Two-electron density-matrix bounds for triplet WH₂ with H1–W–H2 at 165°, (8e, 8o)

The model geometry, chosen for the triplet, is C2v, with these bond lengths in Å: each W–H 1.70. Angle: H1–W–H2 118°. From there the angle H1–W–H2 is set to 165°. H is the Coulomb Hamiltonian of 8 electrons in the 8 natural orbitals of a ³A₂ CASSCF/def2-TZVP (core potential on W) solution, with 4 inner orbitals (2 a₁, 1 b₁, 1 b₂) kept full. This finite model is defined by its integrals in double precision, and its lower bounds say nothing about the continuum.

Orbitals (C2v labels; main atomic weights; outer means beyond the valence shells):
1 (a₁): σ(W–H); H 1s 59%, W 5d 24%
2 (b₂): nonbonding; H 1s 89%
3 (a₁): on W; W 5d 62%, W 6s 35%
4 (a₂), 5 (a₁), 6 (b₁): W 5d
7 (a₁): σ*(W–H); W 6s 40%, H 1s 37%
8 (b₂): partly outer

The determinant Φ with occupations |22211000⟩ and unpaired spins up lies at −67.3841 hartree. E is H's lowest triplet eigenvalue, in millihartree (mEh) from there, and −E will be called the correlation energy. How closely does each positivity condition bound E, and what does it forbid?

Energy bounds are rounded outwards (lower ones down, upper ones up). The gaps and percentages that follow come from the printed numbers, and are rounded down where marked ≥.

⟨H⟩ is linear in the one- and two-electron density matrices (the moments), so its minimum under conditions that every state obeys is a lower bound, here certified in interval arithmetic. The minimizing moments are called the optimum. With annihilators a, occupations n = a†a and their total N, ⟨B†B⟩ ≥ 0 for any linear combination B of monomials aa (D), a†a† (Q) or a†a (G). For aaa (T1) or a†aa (T2), the three-electron terms cancel in ⟨B†B + BB†⟩ ≥ 0. With S_z = S = 1, the sum rules are ⟨X(N↑ − 5)⟩ = ⟨X(N↓ − 3)⟩ = ⟨XS₊⟩ = 0 for X = 1 or a†a. They fix 10 ↑↑, 15 ↑↓ and 3 ↓↓ electron pairs, and 3, 15 and 10 hole pairs. The 840 distinct moments fill blocks of these sizes.
operators | A₁ | A₂ | B₁ | B₂
D, Q, ΔS_z = 0 | 22 | 12 | 12 | 18
D, Q, ΔS_z = ±1 | 7 | 6 | 6 | 9
G, ΔS_z = 0 | 44 | 24 | 24 | 36
G, ΔS_z = ±1 | 22 | 12 | 12 | 18
T1, ΔS_z = ±1/2 | 58 | 52 | 52 | 62
T1, ΔS_z = ±3/2 | 10 | 15 | 15 | 16
T2, ΔS_z = ±1/2 | 206 | 164 | 164 | 202
T2, ΔS_z = ±3/2 | 58 | 52 | 52 | 62

H couples Φ by V = 35 mEh to a function with occupations |22011200⟩ that lies Δ = 72 above it, so those two alone reach about Δ/2 − √(V² + Δ²/4) = −14. Full CI (588 ³A₂ functions) gives a state Ψ with the leading weights |22211000⟩ 0.818, |22011200⟩ 0.127, |22110200⟩ 0.025, |11211011⟩ 0.0083, |22112000⟩ 0.0039, |20211020⟩ 0.0036 and occupations 1.979, 1.972, 1.708, 1.000, 0.978, 0.312, 0.027, 0.022. Ψ proves E ≤ −45.9730 and is numerically exact, so a lower bound's gap to that is its own slack. Among cheaper upper bounds, CISD (88 functions) gives −41.6, CISDT (287 functions) gives −42.1 and CISDTQ (499 functions) gives −45.914, with excitations counted by orbital occupations.

In the ladder, Pauli caps each spin orbital at one electron. An eigenvalue is the least value of a condition's mean square over B with coefficients of norm 1, and the last column has those below −10⁻⁵ of the next two conditions, at each optimum.
conditions | E ≥ | gap | gap over −E | seconds | eigenvalues
D | −3035 | 2989.027 | 6502% | 0.3 | Q −3.0, G −13
D+Pauli | −1202 | 1156.027 | 2515% | 0.3 | Q −1.0, G −3.9
DQ | −132.9 | 86.927 | 189% | 0.4 | G −0.44, T1 −0.25
DG | −55.69 | 9.717 | 21% | 0.4 | Q −0.074, T1 −0.076
DQG | −52.25 | 6.277 | 14% | 0.5 | T1 −0.0090, T2 −0.015
DQG+T1 | −48.15 | 2.177 | 4.7% | 1 | T2 −0.0069
DQG+T2 | −46.0798 | 0.1068 | 0.23% | 7.6 | T1 −0.00012
DQG+T1+T2 | −46.0771 | 0.1041 | 0.23% | 8.3 | –

D alone lets orbital 2 [nonbonding] hold 3.80 electrons, and Pauli closes 61% of the D gap.

The D+Pauli optimum violates Q, for example on orbitals 2 [nonbonding] and 4 [W 5d]. For B = a†₂↓a†₄↑, B†B = (1−n₂↓)(1−n₄↑) = 1 − n₂↓ − n₄↑ + n₂↓n₄↑ has the mean 0.001 in Ψ, but −0.813 in that optimum. In all, Q closes 92% of the D+Pauli gap. Imposing this inequality alone gives E ≥ −1193, or 0.8% of the gain from Q. All of Q on these 2 orbitals gives E ≥ −1169, or 3.1% of that gain.

The DQ optimum violates G, for example on orbitals 4, 6 [W 5d]. Take B₁ = a†₆↑a₄↓ and B₂ = a†₄↑a₆↓.
rounded mean of | Ψ | DQ
B₁†B₁ = n₄↓(1−n₆↑) = n₄↓ − n₄↓n₆↑ | 0.001 | 0.035
B₂†B₂ = (1−n₄↑)n₆↓ = n₆↓ − n₄↑n₆↓ | 0.000 | 0.008
B₁†B₂ = a†₄↓a₆↑a†₄↑a₆↓ = −a†₄↑a†₄↓a₆↓a₆↑ | 0.000 | 0.408
In the last column the cross term's size exceeds the Cauchy–Schwarz limit √(0.035×0.008) = 0.017. For B = B₁ − B₂, ⟨B†B⟩ = 0.035 + 0.008 − 2×0.408 = −0.773, against 0.001 in Ψ. In all, G closes 93% of the DQ gap. Imposing this 2×2 block alone gives E ≥ −126.0, or 8.6% of the gain from G. All of G on these 2 orbitals gives E ≥ −120.8, or 15% of that gain.

The DG optimum violates Q, for example on orbitals 2 [nonbonding], 3 [on W] and 4, 6 [W 5d]. Take B₁ = a†₂↓a†₄↑ and B₂ = a†₃↓a†₆↑.
rounded mean of | Ψ | DG
B₁†B₁ = (1−n₂↓)(1−n₄↑) = 1 − n₂↓ − n₄↑ + n₂↓n₄↑ | 0.001 | 0.003
B₂†B₂ = (1−n₃↓)(1−n₆↑) = 1 − n₃↓ − n₆↑ + n₃↓n₆↑ | 0.005 | −0.009
B₁†B₂ = a₄↑a₂↓a†₃↓a†₆↑ = a†₃↓a†₆↑a₄↑a₂↓ | 0.000 | −0.040
The last column's −0.009 for B₂ is already impossible, and the cross term makes it worse. For B = B₁ + B₂, ⟨B†B⟩ = 0.003 − 0.009 − 2×0.040 = −0.086, against 0.006 in Ψ. In all, Q closes 35% of the DG gap. Imposing this 2×2 block alone gives E ≥ −55.59, or 2.9% of the gain from Q. All of Q on these 4 orbitals gives E ≥ −54.63, or 31% of that gain.

The DQG optimum violates T1, for example on orbitals 2 [nonbonding], 3 [on W], 4, 6 [W 5d] and 8 [partly outer]. Take B₁ = a₄↑a₃↓a₂↑ and B₂ = a₈↓a₆↑a₂↑ (braces are anticommutators).
rounded mean of | Ψ | DQG
{B₁†, B₁} = n₂↑n₃↓n₄↑ + (1−n₂↑)(1−n₃↓)(1−n₄↑) = 1 − n₂↑ − n₃↓ − n₄↑ + n₂↑n₃↓ + n₂↑n₄↑ + n₃↓n₄↑ | 0.8269 | 0.8152
{B₂†, B₂} = n₂↑n₆↑n₈↓ + (1−n₂↑)(1−n₆↑)(1−n₈↓) | 0.0070 | 0.0033
{B₁†, B₂} = [n₂↑ + (1−n₂↑)]a†₃↓a†₄↑a₈↓a₆↑ = a†₃↓a†₄↑a₈↓a₆↑ | 0.0104 | 0.0698
In the last column the cross term's size exceeds the Cauchy–Schwarz limit √(0.8152×0.0033) = 0.0519. For B = B₁ − 9B₂, ⟨B†B + BB†⟩ = 0.8152 + 81×0.0033 − 18×0.0698 = −0.1739, against 1.2067 in Ψ. In all, T1 closes 65% of the DQG gap. Imposing this 2×2 block alone gains next to nothing. All of T1 on these 5 orbitals gives E ≥ −52.20, or 1.2% of the gain from T1.

The DQG optimum violates T2, for example on orbitals 4 [W 5d], 7 [σ*(W–H)] and 8 [partly outer]. Take B₁ = a†₈↑a₇↑a₄↑ and B₂ = a†₇↓a₈↓a₄↑.
rounded mean of | Ψ | DQG
{B₁†, B₁} = n₄↑n₇↑(1−n₈↑) + (1−n₄↑)(1−n₇↑)n₈↑ = n₈↑ + n₄↑n₇↑ − n₄↑n₈↑ − n₇↑n₈↑ | 0.0139 | 0.0101
{B₂†, B₂} = n₄↑(1−n₇↓)n₈↓ + (1−n₄↑)n₇↓(1−n₈↓) | 0.0104 | −0.0002
{B₁†, B₂} = [n₄↑ + (1−n₄↑)]a†₇↑a†₇↓a₈↓a₈↑ = a†₇↑a†₇↓a₈↓a₈↑ | 0.0059 | 0.0051
The last column's −0.0002 for B₂ is already impossible, and the cross term makes it worse. For B = B₁ − 2B₂, ⟨B†B + BB†⟩ = 0.0101 − 4×0.0002 − 4×0.0051 = −0.0111, against 0.0319 in Ψ. In all, T2 closes 98% of the DQG gap. Imposing this 2×2 block alone gains next to nothing. All of T2 on these 3 orbitals gives E ≥ −52.16, or 1.5% of the gain from T2.

The DQG+T1 optimum violates T2, for example on orbitals 1 [σ(W–H)], 7 [σ*(W–H)] and 8 [partly outer]. Take B₁ = a†₁↓a₈↑a₇↑ and B₂ = a†₇↓a₈↑a₇↑.
rounded mean of | Ψ | DQG+T1
{B₁†, B₁} = (1−n₁↓)n₇↑n₈↑ + n₁↓(1−n₇↑)(1−n₈↑) = n₁↓ − n₁↓n₇↑ − n₁↓n₈↑ + n₇↑n₈↑ | 0.97434 | 0.97634
{B₂†, B₂} = n₇↑(1−n₇↓)n₈↑ + (1−n₇↑)n₇↓(1−n₈↑) | 0.00050 | 0.00009
{B₁†, B₂} = −[n₇↑n₈↑ − (1−n₇↑)(1−n₈↑)]a†₇↓a₁↓ = (1 − n₇↑ − n₈↑)a†₇↓a₁↓ | 0.01574 | 0.01851
In the last column the cross term's size exceeds the Cauchy–Schwarz limit √(0.97634×0.00009) = 0.00937. For B = B₁ − 35B₂, ⟨B†B + BB†⟩ = 0.97634 + 1225×0.00009 − 70×0.01851 = −0.20911, against 0.48504 in Ψ. In all, T2 closes 95% of the DQG+T1 gap. Imposing this 2×2 block alone gains next to nothing. All of T2 on these 3 orbitals gives E ≥ −48.12, or 1.4% of the gain from T2.

The optima's moments, here and above, are uncertified. In this selection, n with no arrow counts both spins, and S is an orbital's spin.
rounded mean of | Ψ | DQG+T1+T2 | DQG+T1 | DQG | DQ
n₁ | 1.979 | 1.979 | 1.977 | 1.973 | 1.923
n₂ | 1.972 | 1.972 | 1.967 | 1.965 | 1.916
n₃ | 1.708 | 1.707 | 1.689 | 1.683 | 1.007
n₄ | 1.000 | 1.000 | 1.000 | 0.995 | 1.000
n₅ | 0.978 | 0.978 | 0.976 | 0.973 | 1.001
n₆ | 0.312 | 0.314 | 0.338 | 0.352 | 1.001
n₇ | 0.027 | 0.028 | 0.028 | 0.031 | 0.075
n₈ | 0.022 | 0.022 | 0.025 | 0.029 | 0.076
a†₆↑a†₆↓a₃↓a₃↑ | −0.330 | −0.329 | −0.327 | −0.322 | −0.373
a†₇↑a†₇↓a₂↓a₂↑ | −0.065 | −0.065 | −0.069 | −0.075 | −0.112
a†₈↑a†₈↓a₂↓a₂↑ | −0.058 | −0.058 | −0.058 | −0.059 | −0.088
S₄·S₅ | 0.242 | 0.242 | 0.237 | 0.231 | 0.127
S₇·S₈ | −0.008 | −0.008 | −0.007 | −0.003 | 0.008

So −46.0771 ≤ E ≤ −45.9730. CISD provably holds at least 41.6/52.25 ≥ 79.6% of the correlation energy by DQG, and 41.6/46.0771 ≥ 90.2% by DQG+T1+T2.